Is the CCSD density matrix that of any state? Thioacrolein (H₂CCHCHS) with its C1–C2–C3–S dihedral at 150°, (6e, 6o)

The model geometry is planar Cs, with these bond lengths in Å: C1–C2 1.35; C2–C3 1.45; C3–S 1.63; C1–H1 1.09; C1–H2 1.09; C2–H3 1.09; C3–H4 1.10. Angles: C3–C2–C1 122°, S–C3–C2 125°, H3–C2–C1 121°, H1–C1–C2 122°, H2–C1–C2 121°, H4–C3–C2 115°. Dihedrals: S–C3–C2–C1 180°, C3–C2–C1–H1 180°. From there the two halves turn rigidly about C2–C3, until the dihedral C1–C2–C3–S is 150°. H is the Coulomb Hamiltonian of 6 electrons in the 6 natural orbitals of a singlet CASSCF/6-31G solution, with 16 inner orbitals kept full. This finite model is defined by its integrals in double precision, and its lower bounds say nothing about the continuum.

Orbitals (main atomic weights):
1: σ(C2–C3); C2/C3 2p 74%, C3 2s 12%
2: π(C–C, C–S); C2 2p 37%, C3 2p 26%, C1 2p 24%
3: π(C1–C2, C3–S); S 3p 47%, C1 2p 24%
4: π*(C1–C2, C3–S); S 3p 32%, C3 2p 30%, C1 2p 28%
5: π*(C–C, C–S); C2 2p 41%, C3 2p 26%, C1 2p 23%
6: σ*(C2–C3); C2 2p 30%, C3 2p 28%, C3 2s 19%

The determinant Φ with occupations |222000⟩ lies at −513.3167 hartree. E is H's lowest singlet eigenvalue, in millihartree (mEh) from there, and −E will be called the correlation energy. Which positivity conditions do the CCSD moments break, and does that take the CCSD energy below E?

Energy bounds are rounded outwards (lower ones down, upper ones up), and the Hartree–Fock, MP2, CCSD and CCSD(T) energies towards E. The bounds' gaps, and the percentages that follow, come from the printed numbers.

⟨H⟩ is linear in the one- and two-electron density matrices (the moments), so its minimum under conditions that every state obeys is a lower bound, here certified in interval arithmetic. The minimizing moments are called the optimum. With annihilators a, occupations n = a†a and their total N, ⟨B†B⟩ ≥ 0 for any linear combination B of monomials aa (D), a†a† (Q) or a†a (G). For aaa (T1) or a†aa (T2), the three-electron terms cancel in ⟨B†B + BB†⟩ ≥ 0. The moments are spin-invariant, and obey the sum rules ⟨X(N − 6)⟩ = ⟨XS_z⟩ = 0 for X = 1 or a†a.

Full CI (175 singlet functions) gives a state Ψ with the leading weights |222000⟩ 0.879, |220200⟩ 0.045, |211110⟩ 0.039, |202020⟩ 0.0080, |202200⟩ 0.0078, |022002⟩ 0.0053. Ψ proves E ≤ −84.575 and is numerically exact, so a lower bound's gap to that is its own slack. MP2, CCSD (iterated from the CISD amplitudes) and CCSD(T) are floating-point values for the same H, on the restricted Hartree–Fock solution that Φ relaxes to. Its HOMO–LUMO gap is 0.41 hartree. In mEh from Φ, it lies at −0.915, MP2 at −49.385, CCSD at −83.972 and CCSD(T) at −84.501.

The CCSD moments are symmetrized matrix elements between its left (Λ) and right states. They obey the sum rules and give its energy, but since the two states differ, squares need not be positive. Like the optima, they are uncertified. In this selection, n with no arrow counts both spins, and S is an orbital's spin.
rounded mean of | Ψ | CCSD | DQG+T1+T2 | DQG
n₁ | 1.982 | 1.982 | 1.981 | 1.977
n₂ | 1.917 | 1.917 | 1.916 | 1.917
n₃ | 1.853 | 1.855 | 1.852 | 1.840
n₄ | 0.155 | 0.153 | 0.156 | 0.162
n₅ | 0.076 | 0.075 | 0.076 | 0.082
n₆ | 0.018 | 0.018 | 0.018 | 0.023
a†₄↑a†₄↓a₃↓a₃↑ | −0.206 | −0.206 | −0.207 | −0.225
a†₅↑a†₅↓a₂↓a₂↑ | −0.095 | −0.099 | −0.094 | −0.105
a†₄↑a†₄↓a₂↓a₂↑ | −0.086 | −0.082 | −0.086 | −0.089
S₄·S₅ | −0.028 | −0.029 | −0.028 | −0.019
S₂·S₃ | −0.028 | −0.029 | −0.028 | −0.019

An eigenvalue is the least value of a condition's mean square over B with coefficients of norm 1. For the CCSD moments:
condition | eigenvalue | its operator B
D | −0.00049 | 0.97 a₅↓a₅↑ − 0.13 a₄↓a₄↑ + 0.12 a₅↓a₄↑ − 0.12 a₅↑a₄↓ + …
Q | −0.00036 | 0.91 a†₂↑a†₂↓ − 0.28 a†₃↑a†₃↓ − 0.20 a†₂↑a†₃↓ + 0.20 a†₂↓a†₃↑ + …
G | −0.00052 | 0.53 a†₃↑a₅↑ − 0.53 a†₃↓a₅↓ − 0.40 a†₂↑a₄↑ + 0.40 a†₂↓a₄↓ + 0.16 a†₂↑a₅↑ + …
T1 | above −10⁻⁵ | –
T2 | −0.0010 | 0.36 n₄↓a₃↑ + 0.35 n₅↑a₃↑ + 0.32 n₄↑a₃↑ + 0.28 n₅↓a₃↑ − 0.26 a†₅↓a₄↓a₂↑ + …

CCSD violates D, for example on orbitals 2 [π(C–C, C–S)], 3 [π(C1–C2, C3–S)], 4 [π*(C1–C2, C3–S)] and 5 [π*(C–C, C–S)]. Take B₁ = a₃↑a₂↑ and B₂ = a₅↑a₄↑.
rounded mean of | Ψ | CCSD
B₁†B₁ = n₂↑n₃↑ | 0.88811 | 0.88710
B₂†B₂ = n₄↑n₅↑ | 0.00332 | 0.00094
B₁†B₂ = a†₂↑a†₃↑a₅↑a₄↑ | 0.02866 | 0.02973
In the last column the cross term's size exceeds the Cauchy–Schwarz limit √(0.88710×0.00094) = 0.02888. For B = B₁ − 27B₂, ⟨B†B⟩ = 0.88710 + 729×0.00094 − 54×0.02973 = −0.03306, against 1.76075 in Ψ.

CCSD violates Q, for example on orbitals 2 [π(C–C, C–S)], 3 [π(C1–C2, C3–S)], 4 [π*(C1–C2, C3–S)] and 5 [π*(C–C, C–S)]. Take B₁ = a†₄↑a†₅↑ and B₂ = a†₂↑a†₃↑.
rounded mean of | Ψ | CCSD
B₁†B₁ = (1−n₄↑)(1−n₅↑) = 1 − n₄↑ − n₅↑ + n₄↑n₅↑ | 0.88796 | 0.88695
B₂†B₂ = (1−n₂↑)(1−n₃↑) = 1 − n₂↑ − n₃↑ + n₂↑n₃↑ | 0.00330 | 0.00094
B₁†B₂ = a₅↑a₄↑a†₂↑a†₃↑ = a†₂↑a†₃↑a₅↑a₄↑ | 0.02866 | 0.02973
In the last column the cross term's size exceeds the Cauchy–Schwarz limit √(0.88695×0.00094) = 0.02887. For B = B₁ − 26B₂, ⟨B†B⟩ = 0.88695 + 676×0.00094 − 52×0.02973 = −0.02357, against 1.62844 in Ψ.

CCSD violates G, for example on orbitals 1 [σ(C2–C3)], 3 [π(C1–C2, C3–S)], 4 [π*(C1–C2, C3–S)] and 6 [σ*(C2–C3)]. Take B₁ = a†₄↑a₁↓ and B₂ = a†₃↑a₆↓.
rounded mean of | Ψ | CCSD
B₁†B₁ = n₁↓(1−n₄↑) = n₁↓ − n₁↓n₄↑ | 0.914307 | 0.914923
B₂†B₂ = (1−n₃↑)n₆↓ = n₆↓ − n₃↑n₆↓ | 0.000761 | 0.000130
B₁†B₂ = a†₁↓a₄↑a†₃↑a₆↓ = a†₁↓a†₃↑a₆↓a₄↑ | 0.010850 | 0.011398
In the last column the cross term's size exceeds the Cauchy–Schwarz limit √(0.914923×0.000130) = 0.010906. For B = B₁ − 68B₂, ⟨B†B⟩ = 0.914923 + 4624×0.000130 − 136×0.011398 = −0.034085, against 2.957571 in Ψ.

The lower bounds L are:
conditions | L | gap over −E | seconds
DQ | −298.116 | 252% | 0.07
DQG | −92.440 | 9.3% | 0.1
DQG+T1 | −85.914 | 1.6% | 0.2
DQG+T1+T2 | −84.761 | 0.22% | 1.6
Each comes with an identity ⟨H⟩ − L = a sum of squares, which holds for any moments that obey the sum rules. Split by condition, the certificates found give, in mEh:
certificate | moments | D | Q | G | T1 | T2 | rounding | ⟨H⟩ − L
DQ | Ψ | 88.518 | 125.022 | – | – | – | 0.001 | 213.541
DQ | CCSD | 89.136 | 125.008 | – | – | – | 0.000 | 214.144
DQG | Ψ | 1.477 | 0.826 | 5.561 | – | – | 0.001 | 7.865
DQG | CCSD | 1.565 | 0.951 | 5.952 | – | – | 0.000 | 8.468
DQG+T1 | Ψ | 0.100 | 0.029 | 0.612 | 0.597 | – | 0.001 | 1.339
DQG+T1 | CCSD | 0.096 | 0.088 | 0.985 | 0.774 | – | −0.001 | 1.942
DQG+T1+T2 | Ψ | 0.004 | 0.010 | 0.055 | 0.008 | 0.109 | 0.000 | 0.186
DQG+T1+T2 | CCSD | 0.027 | 0.052 | 0.161 | 0.026 | 0.523 | 0.000 | 0.789

CCSD is at least 0.603 mEh above E (about 0.71% of −E), although no state has its moments. CCSD(T) is at least 0.074 mEh above E (about 0.087% of −E). MP2 is at least 35.190 mEh above E (about 42% of −E).